Bazley's projection for a perturbed oscillator in five dimensions

(a) A particle in five dimensions has H = −∇² + V with V = V₀ + P, V₀ = r²/4 and P = 6/(r² + 4)² (ħ²/2m = 1). E₀ is its lowest energy. Bound E₀ from below using only matrix elements of 1/P.
(b) E₀ is its lowest energy with angular momentum ℓ = 1. The rest is as in (a).
(c) E₀ is its lowest energy with angular momentum ℓ = 2. The rest is as in (a).

Bounds are rounded outwards (lower ones down, upper ones up). Gaps and percentages come from the rounded numbers as printed.

(a) The ground state has no node, so work among radial states. Here ∇²ψ = ψ″ + 4ψ′/r, with weight r⁴.

With V₀ alone the levels are eₙ = (1/2)(4n + 5), so E₀ ≥ 5/2. As P > 0, Cauchy–Schwarz gives P ≥ Σ|φᵢ⟩(M⁻¹)ᵢⱼ⟨φⱼ| over the first few eigenfunctions, with Mᵢⱼ = (φᵢ, φⱼ/P). This leaves all other levels unmoved. Here 1/P = r⁴/6 + 4r²/3 + 8/3. In units of ‖φ₀‖², integrals are averages over e^(−r²/2), with ⟨rⁿ⁺²⟩/⟨rⁿ⟩ = n + 5.

Start with φ₀ = e^(−r²/4):
  M₀₀ = ⟨8/3 + 4r²/3 + r⁴/6⟩ = 8/3 + 20/3 + 35/6 = 91/6
The lowest level moves to 5/2 + 6/91 = 467/182, which is under e₁ = 9/2 and so bounds E₀.

Add φ₁ = (1 − r²/5)e^(−r²/4), of energy 9/2 and squared norm 2/5:
  M₀₁ = ⟨8/3 + 4r²/5 − r⁴/10 − r⁶/30⟩ = 8/3 + 4 − 7/2 − 21/2 = −22/3
  M₁₁ = ⟨8/3 + 4r²/15 − 13r⁴/50 − r⁶/75 + r⁸/150⟩ = 8/3 + 4/3 − 91/10 − 21/5 + 231/10 = 69/5
On this span the operator is diag(e) + M⁻¹diag(‖φ‖²) = [[72469/27994, 264/13997], [660/13997, 127065/27994]]. Its characteristic equation 55988E² − 399068E + 657825 = 0 has no root below 2.588, which is under e₂ = 13/2 and so bounds E₀.

Upper bound. Take ψ = (4 + r²)φ with φ = e^(−r²/3), where the prefactor cancels the denominator of P. Averaging over the normalized φ², ⟨rⁿ⁺²⟩/⟨rⁿ⟩ = 3(n + 5)/4, so ⟨r²⟩ = 15/4, ⟨r⁴⟩ = 315/16 and ⟨r⁶⟩ = 8505/64. Then
  norm = ⟨r⁴ + 8r² + 16⟩ = 315/16 + 30 + 16 = 1051/16
  kinetic = ⟨4r⁶/9 + 8r⁴/9 + 4r²/9⟩ = 945/16 + 35/2 + 5/3 = 3755/48
  potential = ⟨r⁶/4 + 2r⁴ + 4r² + 6⟩ = 8505/256 + 315/8 + 15 + 6 = 23961/256
and E₀ ≤ (3755/48 + 23961/256)/(1051/16) < 2.6159.

So 2.5880 ≤ E₀ ≤ 2.6159, a gap of 28% of the shift that P causes (0.0992). Numerically (uncertified) E₀ ≈ 2.59922. On the same scale the lower bounds 2.5000, 2.5659 and 2.5880 miss it by 100%, 34% and 11%, and the upper by 17%.

(b) Writing ψ = rYf(r), with Y a spherical harmonic, makes f a radial function in 7 dimensions, with ∇²f = f″ + 6f′/r and weight r⁶.

With V₀ alone the levels are eₙ = (1/2)(4n + 7), so E₀ ≥ 7/2. Here 1/P = r⁴/6 + 4r²/3 + 8/3. In units of ‖φ₀‖², integrals are averages over e^(−r²/2), with ⟨rⁿ⁺²⟩/⟨rⁿ⟩ = n + 7.

Start with φ₀ = e^(−r²/4):
  M₀₀ = ⟨8/3 + 4r²/3 + r⁴/6⟩ = 8/3 + 28/3 + 21/2 = 45/2
The lowest level moves to 7/2 + 2/45 = 319/90, which is under e₁ = 11/2 and so bounds E₀.

Add φ₁ = (1 − r²/7)e^(−r²/4), of energy 11/2 and squared norm 2/7:
  M₀₁ = ⟨8/3 + 20r²/21 − r⁴/42 − r⁶/42⟩ = 8/3 + 20/3 − 3/2 − 33/2 = −26/3
  M₁₁ = ⟨8/3 + 4r²/7 − 47r⁴/294 − r⁶/49 + r⁸/294⟩ = 8/3 + 4 − 141/14 − 99/7 + 429/14 = 275/21
On this span the operator is diag(e) + M⁻¹diag(‖φ‖²) = [[196927/55322, 312/27661], [1092/27661, 305891/55322]]. Its characteristic equation 110644E² − 1005636E + 2177681 = 0 has no root below 3.5594, which is under e₂ = 15/2 and so bounds E₀.

Upper bound. Take f = (4 + r²)φ with φ = e^(−r²/3), where the prefactor cancels the denominator of P. Averaging over the normalized φ², ⟨rⁿ⁺²⟩/⟨rⁿ⟩ = 3(n + 7)/4, so ⟨r²⟩ = 21/4, ⟨r⁴⟩ = 567/16 and ⟨r⁶⟩ = 18711/64. Then
  norm = ⟨r⁴ + 8r² + 16⟩ = 567/16 + 42 + 16 = 1495/16
  kinetic = ⟨4r⁶/9 + 8r⁴/9 + 4r²/9⟩ = 2079/16 + 63/2 + 7/3 = 7861/48
  potential = ⟨r⁶/4 + 2r⁴ + 4r² + 6⟩ = 18711/256 + 567/8 + 21 + 6 = 43767/256
and E₀ ≤ (7861/48 + 43767/256)/(1495/16) < 3.5825.

So 3.5594 ≤ E₀ ≤ 3.5825, a gap of 35% of the shift that P causes (0.0669). Numerically (uncertified) E₀ ≈ 3.56691. On the same scale the lower bounds 3.5000, 3.5444 and 3.5594 miss it by 100%, 34% and 11%, and the upper by 23%.

(c) Writing ψ = r²Yf(r), with Y a spherical harmonic, makes f a radial function in 9 dimensions, with ∇²f = f″ + 8f′/r and weight r⁸.

With V₀ alone the levels are eₙ = (1/2)(4n + 9), so E₀ ≥ 9/2. Here 1/P = r⁴/6 + 4r²/3 + 8/3. In units of ‖φ₀‖², integrals are averages over e^(−r²/2), with ⟨rⁿ⁺²⟩/⟨rⁿ⟩ = n + 9.

Start with φ₀ = e^(−r²/4):
  M₀₀ = ⟨8/3 + 4r²/3 + r⁴/6⟩ = 8/3 + 12 + 33/2 = 187/6
The lowest level moves to 9/2 + 6/187 = 1695/374, which is under e₁ = 13/2 and so bounds E₀.

Add φ₁ = (1 − r²/9)e^(−r²/4), of energy 13/2 and squared norm 2/9:
  M₀₁ = ⟨8/3 + 28r²/27 + r⁴/54 − r⁶/54⟩ = 8/3 + 28/3 + 11/6 − 143/6 = −10
  M₁₁ = ⟨8/3 + 20r²/27 − 47r⁴/486 − 5r⁶/243 + r⁸/486⟩ = 8/3 + 20/3 − 517/54 − 715/27 + 715/18 = 13
On this span the operator is diag(e) + M⁻¹diag(‖φ‖²) = [[16635/3662, 40/5493], [60/1831, 214975/32958]]. Its characteristic equation 65916E² − 729380E + 1953075 = 0 has no root below 4.5424, which is under e₂ = 17/2 and so bounds E₀.

Upper bound. Take f = (4 + r²)φ with φ = e^(−r²/3), where the prefactor cancels the denominator of P. Averaging over the normalized φ², ⟨rⁿ⁺²⟩/⟨rⁿ⟩ = 3(n + 9)/4, so ⟨r²⟩ = 27/4, ⟨r⁴⟩ = 891/16 and ⟨r⁶⟩ = 34749/64. Then
  norm = ⟨r⁴ + 8r² + 16⟩ = 891/16 + 54 + 16 = 2011/16
  kinetic = ⟨4r⁶/9 + 8r⁴/9 + 4r²/9⟩ = 3861/16 + 99/2 + 3 = 4701/16
  potential = ⟨r⁶/4 + 2r⁴ + 4r² + 6⟩ = 34749/256 + 891/8 + 27 + 6 = 71709/256
and E₀ ≤ (4701/16 + 71709/256)/(2011/16) < 4.5663.

So 4.5424 ≤ E₀ ≤ 4.5663, a gap of 50% of the shift that P causes (0.0475). Numerically (uncertified) E₀ ≈ 4.54752. On the same scale the lower bounds 4.5000, 4.5320 and 4.5424 miss it by 100%, 33% and 11%, and the upper by 40%.